Local energies for the spin-1/2 XXZ model on a graph of six sites and nine bonds

The bonds ⟨ij⟩ are 1–2, 2–3, 2–4, 2–5, 3–4, 3–5, 4–5, 4–6, 5–6. H = Σ J [Δ SᵢᶻSⱼᶻ − SᵢˣSⱼˣ − SᵢʸSⱼʸ], in the sector whose total Sᶻ is N below its maximum. Enclose the lowest eigenvalue E₀ for
  (a) N = 3; J = 4; Δ = 1/2
  (b) N = 3; J = 4; Δ = 2

Bounds are rounded outwards (lower ones down, upper ones up). Percentages come from the rounded numbers as printed.

(a) No off-diagonal element is positive, so by Perron–Frobenius some ground state is nonnegative and has every symmetry. Up to the site permutation (4 5), and flipping all spins, the amplitudes (with their weights) are ψ₁ on ↓↓↓↑↑↑ (2), ψ₂ on ↓↓↑↓↑↑ (4), ψ₃ on ↓↓↑↑↑↓ (2), ψ₄ on ↓↑↓↓↑↑ (4), ψ₅ on ↓↑↓↑↑↓ (2), ψ₆ on ↓↑↑↓↓↑ (2), ψ₇ on ↓↑↑↓↑↓ (4). The weight w counts the configurations that share an amplitude. H is symmetric for the squared norm Σ wψ², and ⟨H⟩ = Σ wψ(Hψ)/Σ wψ². On the amplitudes, H acts as
  (Hψ)₁ = (1/2)ψ₁ − 4ψ₂ − 4ψ₄
  (Hψ)₂ = −2ψ₁ − (5/2)ψ₂ − 2ψ₃ − 2ψ₄ − 2ψ₆
  (Hψ)₃ = −4ψ₂ − (1/2)ψ₃ − 2ψ₅ − 4ψ₇
  (Hψ)₄ = −2ψ₁ − 2ψ₂ − (7/2)ψ₄ − 2ψ₅ − 2ψ₆ − 2ψ₇
  (Hψ)₅ = −2ψ₃ − 4ψ₄ − (3/2)ψ₅ − 2ψ₆ − 4ψ₇
  (Hψ)₆ = −4ψ₂ − 4ψ₄ − 2ψ₅ − (5/2)ψ₆ − 4ψ₇
  (Hψ)₇ = −2ψ₃ − 2ψ₄ − 2ψ₅ − 2ψ₆ − (5/2)ψ₇
The row sums are −15/2, −21/2, −21/2, −27/2, −27/2, −33/2, −21/2, so E₀ ≥ −33/2 (Gershgorin).

For any positive ψ, the lowest level is a weighted average of the entry-by-entry ratios Hψ/ψ, as the overlap of ψ with that nonnegative ground state shows. So the least ratio is a lower bound (Barta), while ⟨H⟩ is an upper bound. ψ = (3, 4, 4, 5, 5, 6, 4) gives Hψ = (−69/2, −46, −44, −123/2, −127/2, −77, −50), with ratios of about −11.5, −11.5, −11, −12.3, −12.7, −12.83, −12.5. The least gives E₀ ≥ −77/6 ≥ −12.8334, and ⟨H⟩ = (−207 − 736 − 352 − 1230 − 635 − 924 − 800)/(18 + 64 + 32 + 100 + 50 + 72 + 64) = −12.21.

ψ = (6, 7, 7, 10, 10, 12, 8) gives Hψ = (−65, −175/2, −167/2, −121, −125, −150, −98), with ratios of about −10.83, −12.5, −11.93, −12.1, −12.5, −12.5, −12.25. The least gives E₀ ≥ −25/2 = −12.5, and ⟨H⟩ = (−780 − 2450 − 1169 − 4840 − 2500 − 3600 − 3136)/(72 + 196 + 98 + 400 + 200 + 288 + 256) = −3695/302 ≤ −12.2350.

ψ = (27, 36, 35, 50, 52, 63, 41) gives Hψ = (−661/2, −440, −859/2, −613, −638, −1539/2, −1005/2), with ratios of about −12.24, −12.22, −12.27, −12.26, −12.27, −12.21, −12.26. The least gives E₀ ≥ −859/70 ≥ −12.2715, and ⟨H⟩ = (−17847 − 63360 − 30065 − 122600 − 66352 − 96957 − 82410)/(1458 + 5184 + 2450 + 10000 + 5408 + 7938 + 6724) ≤ −12.2463.

Hence −12.2715 ≤ E₀ ≤ −12.2463, a gap of 0.26% of the trial energy's depth below the best unsymmetrized configuration (at −5/2). Numerically (uncertified) E₀ ≈ −12.2464, so the lower bound has over 99% of the slack.

(b) Now
  (Hψ)₁ = 2ψ₁ − 4ψ₂ − 4ψ₄
  (Hψ)₂ = −2ψ₁ − 4ψ₂ − 2ψ₃ − 2ψ₄ − 2ψ₆
  (Hψ)₃ = −4ψ₂ − 2ψ₃ − 2ψ₅ − 4ψ₇
  (Hψ)₄ = −2ψ₁ − 2ψ₂ − 8ψ₄ − 2ψ₅ − 2ψ₆ − 2ψ₇
  (Hψ)₅ = −2ψ₃ − 4ψ₄ − 6ψ₅ − 2ψ₆ − 4ψ₇
  (Hψ)₆ = −4ψ₂ − 4ψ₄ − 2ψ₅ − 10ψ₆ − 4ψ₇
  (Hψ)₇ = −2ψ₃ − 2ψ₄ − 2ψ₅ − 2ψ₆ − 4ψ₇
The row sums are −6, −12, −12, −18, −18, −24, −12, so E₀ ≥ −24.

ψ = (2, 2, 2, 3, 3, 5, 2) gives Hψ = (−16, −32, −26, −52, −52, −84, −34), with ratios of about −8, −16, −13, −17.33, −17.33, −16.8, −17. The least gives E₀ ≥ −52/3 ≥ −17.3334, and ⟨H⟩ = (−64 − 256 − 104 − 624 − 312 − 840 − 272)/(8 + 16 + 8 + 36 + 18 + 50 + 16) = −309/19 ≤ −16.2631.

ψ = (5, 7, 6, 12, 13, 20, 8) gives Hψ = (−66, −114, −98, −202, −210, −334, −134), with ratios of about −13.2, −16.29, −16.33, −16.83, −16.15, −16.7, −16.75. The least gives E₀ ≥ −101/6 ≥ −16.8334, and ⟨H⟩ = (−660 − 3192 − 1176 − 9696 − 5460 − 13360 − 4288)/(50 + 196 + 72 + 576 + 338 + 800 + 256) = −4729/286 ≤ −16.5349.

ψ = (18, 29, 25, 52, 54, 87, 35) gives Hψ = (−288, −480, −414, −862, −896, −1442, −576), with ratios of about −16, −16.55, −16.56, −16.58, −16.59, −16.57, −16.46. The least gives E₀ ≥ −448/27 ≥ −16.5926, and ⟨H⟩ = (−10368 − 55680 − 20700 − 179296 − 96768 − 250908 − 80640)/(648 + 3364 + 1250 + 10816 + 5832 + 15138 + 4900) ≤ −16.5528.

Hence −16.5926 ≤ E₀ ≤ −16.5528, a gap of 0.61% of the trial energy's depth below the best unsymmetrized configuration (at −10). Numerically E₀ ≈ −16.5532, so the lower bound has 99% of the slack.